A Delsarte–Yudin test of the axes through a Reed–Solomon code of length 8 and dimension 4 over GF(7) as a ground state of 1/(r² + 1)² on ℝP⁴⁷

N = 2401 undirected axes in ℝ⁴⁸ act as classical particles. Two at an angle θ have the distance r = sin θ. The energy E sums 1/(r² + 1)² over all 2881200 pairs, and E₀ is its minimum. The candidate is the axes through the values of all polynomials of degree below 4 over GF(7) at 7 fixed points, followed by the coefficient of degree 3, with each symbol replaced by a vertex of a regular simplex in ℝ⁶ centred at 0 and the whole vector normalized.

Bounds are rounded outwards (lower ones down, upper ones up). Unlike other decimals, differences from a bound (also as percentages) use its printed value, and shares of the slack are rounded so that they add up.

Words that differ in w places have the inner product 1 − (7/48)w. Any 4 symbols determine a word, so inclusion–exclusion counts its partners as 336 at w = 5, 336 at w = 6, 1056 at w = 7, 672 at w = 8. For axes these inner products are squared.

With t = cos²θ, a pair has f(t) = 1/(2 − t)². The zonal polynomials of ℝP⁴⁷ are P₁ = (48t − 1)/47, P₂ = (2600t² − 300t + 3)/2303, P₃ = (52416t³ − 14040t² + 780t − 5)/39151, … Decimals are calculated from unrounded values, and then rounded.
t | partners n | f | P₁ | P₂ | P₃
1/2304 | 1056 | 0.25010854 | −1/48 | 827/663552 | −0.00011913
1/64 | 336 | 4096/16129 | −1/188 | −11/24064 | 331/3272704
1/36 | 672 | 1296/5041 | 1/141 | −11/7614 | 23/129438
169/2304 | 336 | 0.26939818 | 121/2256 | −0.0021782 | −6.7437×10⁻⁵
So E/N = ½ Σ n f = 306.36309. The candidate's structure factors S_k = 1 + Σ n P_k are S₁ = 0, S₂ = 298753/649728, S₃ = 1.0049, so it's a 1-design. Any configuration's S_k are sums of squares, and for h = Σ c_k P_k,
2E/N = 2401c₀ − h(1) + Σ n (f − h) + Σ_(k≥1) c_k S_k.
A bound needs h ≤ f and c₁, c₂, … ≥ 0.

Interpolating f at its own 1/2304, 1/2304, 1/64, 1/64, 1/36, 1/36, 169/2304, 169/2304 gives Newton coefficients 0.25010854, 0.25016283, 0.189582, 0.12754529, 0.081000219, 0.049350213, 0.03001363, 0.01786144, and h = 0.25545908 + 0.26816865 P₁ + 0.20100737 P₂ + 0.12797614 P₃ + 0.073014016 P₄ + 0.037409272 P₅ + 0.015654468 P₆ + 0.0038189126 P₇. It proves E₀/N ≥ 306.1873, and misses the candidate by (c₂S₂ + c₃S₃ + c₄S₄ + c₅S₅ + c₆S₆ + c₇S₇)/2 ≈ 0.176.

In an ideal 2-design, the 2400 partners would have Σt = 2353/48, Σt² = 1601/800. Radau quadrature puts them at 0 and the root of 117650t − 4803, that is at 0, 0.0408, with weights 1199.23, 1200.77. Let h touch f nearby. The divided differences of f at 0, 1/20, 1/20 are
order 0: 1/4, 400/1521, 400/1521
order 1: 395/1521, 16000/59319
order 2: 11900/59319
Newton's products expand as
t = 1/48 + (47/48) P₁
t(t − 1/20) = 1/4800 + (799/12480) P₁ + (2303/2600) P₂
So h = 90919/355914 + 0.26713076 P₁ + 0.1776944 P₂. The slack f − h = (100/59319)t(t − 1/20)²(316 − 119t)/(2 − t)² is nonnegative on [0, 1). Hence E₀/N ≥ (2401c₀ − h(1))/2 = (2401 × 90919/355914 − 166159/237276)/2, and
306.3201 ≤ E₀/N ≤ 306.3631.

These bounds differ by 0.0430, which is 23% of the 0.188 saved over random positions. Of the slack, 0.2% comes from t = 1/2304, 1.0% from t = 1/64, 1.4% from t = 1/36, 2.2% from t = 169/2304 and 95.2% from S₂.

Lower degrees give 306.22 (degree 1, contacts at 0.02).